Temple's inequality for a sum of exponentials

(a) A particle in three dimensions has H = −∇² + V with V = −20e^(−r) + 4e^(−2r) (ħ²/2m = 1). E₀ is its lowest energy. Enclose E₀ from the mean and variance of H in simple states, with a proved bound on the next level.
(b) As in (a), with V = −20e^(−r) + 6e^(−2r).

Bounds are rounded outwards (lower ones down, upper ones up), ρ is rounded down, and energy variances are rounded up. Gaps and percentages come from the rounded numbers as printed.

(a) The ground state has no node, so work among s states. On u = rψ, with u(0) = 0, H acts as −u″ + Vu. Put z = 1 − e^(−r) ∈ (0, 1), so that z′ = 1 − z and V = −16 + 12z + 4z².

Let E₁ be the bottom of the rest of the spectrum in this sector. The Hulthén potential V₀ = −7/z has levels eₙ = −(7 + (n + 1)²)²/(2n + 2)² while (n + 1)² < 7, and a continuum from −7. Since
  z(V − V₀ − 17/4) = 7 − 81z/4 + 12z² + 4z³ = (z − 5/8)²(55/8 + 4z) + (81/8)(z − 47/72)² ≥ 0
min–max gives E₁ ≥ −121/16 + 17/4 = −53/16.

If E₁ ≥ ρ, then (H − E₀)(H − ρ) ≥ 0, so a state of mean energy η < ρ and variance σ² gives Temple's bounds η − σ²/(ρ − η) ≤ E₀ ≤ η. Take ρ = −53/16.

For u = φ = z e^(−r), (H + 20)u = (3/z + 12z + 4z²)φ. Averaging over the normalized φ², ⟨zⁿ⁺¹⟩/⟨zⁿ⟩ = (n + 3)/(n + 5), so ⟨1/z²⟩ = 6, ⟨1/z⟩ = 2, ⟨z⟩ = 3/5, ⟨z²⟩ = 2/5, ⟨z³⟩ = 2/7 and ⟨z⁴⟩ = 3/14. Then
  (u, (H + 20)u) = ⟨3/z + 12z + 4z²⟩ = 6 + 36/5 + 8/5 = 74/5
  ‖(H + 20)u‖² = ⟨9/z² + 72 + 24z + 144z² + 96z³ + 16z⁴⟩ = 54 + 72 + 72/5 + 288/5 + 192/7 + 24/7 = 1602/7
so η = −20 + 74/5 = −26/5 and σ² = 1602/7 − (74/5)² = 1718/175. Thus E₀ ≥ −26/5 − (1718/175)/(−53/16 + 26/5) = −10994/1057 > −10.4012.

For u = (1 + 2z)φ with φ = z e^(−3r/2), (H + 6)u = (31/4 − 65z/2 + 28z² + 8z³)φ. Averaging over the normalized φ², ⟨zⁿ⁺¹⟩/⟨zⁿ⟩ = (n + 3)/(n + 6), so ⟨z⟩ = 1/2, ⟨z²⟩ = 2/7, ⟨z³⟩ = 5/28, ⟨z⁴⟩ = 5/42, ⟨z⁵⟩ = 1/12 and ⟨z⁶⟩ = 2/33. Then
  ‖u‖² = ⟨1 + 4z + 4z²⟩ = 1 + 2 + 8/7 = 29/7
  (u, (H + 6)u) = ⟨31/4 − 17z − 37z² + 64z³ + 16z⁴⟩ = 31/4 − 17/2 − 74/7 + 80/7 + 40/21 = 169/84
  ‖(H + 6)u‖² = ⟨961/16 − 2015z/4 + 5961z²/4 − 1696z³ + 264z⁴ + 448z⁵ + 64z⁶⟩ = 961/16 − 2015/8 + 5961/14 − 2120/7 + 220/7 + 112/3 + 128/33 = 13885/3696
so η = −6 + (169/84)/(29/7) = −1919/348 and σ² = (13885/3696)/(29/7) − (169/348)² < 0.671. Thus E₀ ≥ −1919/348 − 0.671/(−53/16 + 1919/348) > −5.8192.

For u = (1 + 5z/2 + 3z²)φ with φ = z e^(−2r), (H + 6)u = (−2 + 28z − 71z² + 46z³ + 12z⁴)φ. Averaging over the normalized φ², ⟨zⁿ⁺¹⟩/⟨zⁿ⟩ = (n + 3)/(n + 7), so ⟨z⟩ = 3/7, ⟨z²⟩ = 3/14, ⟨z³⟩ = 5/42, ⟨z⁴⟩ = 1/14, ⟨z⁵⟩ = 1/22, ⟨z⁶⟩ = 1/33, ⟨z⁷⟩ = 3/143 and ⟨z⁸⟩ = 15/1001. Then
  ‖u‖² = ⟨1 + 5z + 49z²/4 + 15z³ + 9z⁴⟩ = 1 + 15/7 + 21/8 + 25/14 + 9/14 = 459/56
  (u, (H + 6)u) = ⟨−2 + 23z − 7z² − 95z³/2 − 86z⁴ + 168z⁵ + 36z⁶⟩ = −2 + 69/7 − 3/2 − 475/84 − 43/7 + 84/11 + 12/11 = 3037/924
  ‖(H + 6)u‖² = ⟨4 − 112z + 1068z² − 4160z³ + 7569z⁴ − 5860z⁵ + 412z⁶ + 1104z⁷ + 144z⁸⟩ = 4 − 48 + 1602/7 − 10400/21 + 7569/14 − 2930/11 + 412/33 + 3312/143 + 2160/1001 = 3407/2002
so η = −6 + (3037/924)/(459/56) = −84808/15147 and σ² = (3407/2002)/(459/56) − (6074/15147)² < 0.0469. Thus E₀ ≥ −84808/15147 − 0.0469/(−53/16 + 84808/15147) > −5.6196.

So −5.6196 ≤ E₀ ≤ −5.5989, a gap of 0.37% of the binding energy. Numerically (uncertified) E₀ ≈ −5.60404. On the same scale the lower bounds −10.4012, −5.8192 and −5.6196 miss it by 86%, 3.8% and 0.28%, and the upper bounds −5.2000, −5.5143 and −5.5989 by 7.2%, 1.6% and 0.092%. Weinstein's η − σ, which is first order in σ, gives only E₀ ≥ −5.8156 for the last state.

(b) Put z = 1 − e^(−r) ∈ (0, 1), so that z′ = 1 − z and V = −14 + 8z + 6z².

The Hulthén potential V₀ = −7/z has levels eₙ = −(7 + (n + 1)²)²/(2n + 2)² while (n + 1)² < 7, and a continuum from −7. Since
  z(V − V₀ − 13/3) = 7 − 55z/3 + 8z² + 6z³ = (z − 2/3)²(63/4 + 6z) + z²/4 ≥ 0
min–max gives E₁ ≥ −121/16 + 13/3 = −155/48.

Take ρ = −13/4.

For u = φ = z e^(−3r/4), (H + 273/16)u = (5/(2z) + 8z + 6z²)φ. Averaging over the normalized φ², ⟨zⁿ⁺¹⟩/⟨zⁿ⟩ = 2(n + 3)/(2n + 9), so ⟨1/z²⟩ = 35/8, ⟨1/z⟩ = 7/4, ⟨z⟩ = 2/3, ⟨z²⟩ = 16/33, ⟨z³⟩ = 160/429 and ⟨z⁴⟩ = 128/429. Then
  (u, (H + 273/16)u) = ⟨5/(2z) + 8z + 6z²⟩ = 35/8 + 16/3 + 32/11 = 3331/264
  ‖(H + 273/16)u‖² = ⟨25/(4z²) + 40 + 30z + 64z² + 96z³ + 36z⁴⟩ = 875/32 + 40 + 20 + 1024/33 + 5120/143 + 1536/143 = 174155/1056
so η = −273/16 + 3331/264 = −2347/528 and σ² = 174155/1056 − (3331/264)² < 5.73. Thus E₀ ≥ −2347/528 − 5.73/(−13/4 + 2347/528) > −9.240.

For u = (1 + 2z)φ with φ = z e^(−3r/2), (H + 5)u = (35/4 − 69z/2 + 22z² + 12z³)φ. Averaging over the normalized φ², ⟨zⁿ⁺¹⟩/⟨zⁿ⟩ = (n + 3)/(n + 6), so ⟨z⟩ = 1/2, ⟨z²⟩ = 2/7, ⟨z³⟩ = 5/28, ⟨z⁴⟩ = 5/42, ⟨z⁵⟩ = 1/12 and ⟨z⁶⟩ = 2/33. Then
  ‖u‖² = ⟨1 + 4z + 4z²⟩ = 1 + 2 + 8/7 = 29/7
  (u, (H + 5)u) = ⟨35/4 − 17z − 47z² + 56z³ + 24z⁴⟩ = 35/4 − 17/2 − 94/7 + 10 + 20/7 = −9/28
  ‖(H + 5)u‖² = ⟨1225/16 − 2415z/4 + 6301z²/4 − 1308z³ − 344z⁴ + 528z⁵ + 144z⁶⟩ = 1225/16 − 2415/8 + 6301/14 − 1635/7 − 860/21 + 44 + 96/11 = 10949/3696
so η = −5 + (−9/28)/(29/7) = −589/116 and σ² = (10949/3696)/(29/7) − (9/116)² < 0.71. Thus E₀ ≥ −589/116 − 0.71/(−13/4 + 589/116) > −5.467.

So −5.467 ≤ E₀ ≤ −5.077, a gap of 7.6% of the binding energy. Numerically (uncertified) E₀ ≈ −5.1356. On the same scale the lower bounds −9.240 and −5.467 miss it by 80% and 6.5%, and the upper bounds −4.445 and −5.077 by 13% and 1.1%. Weinstein's η − σ, which is first order in σ, gives only E₀ ≥ −5.921 for the last state.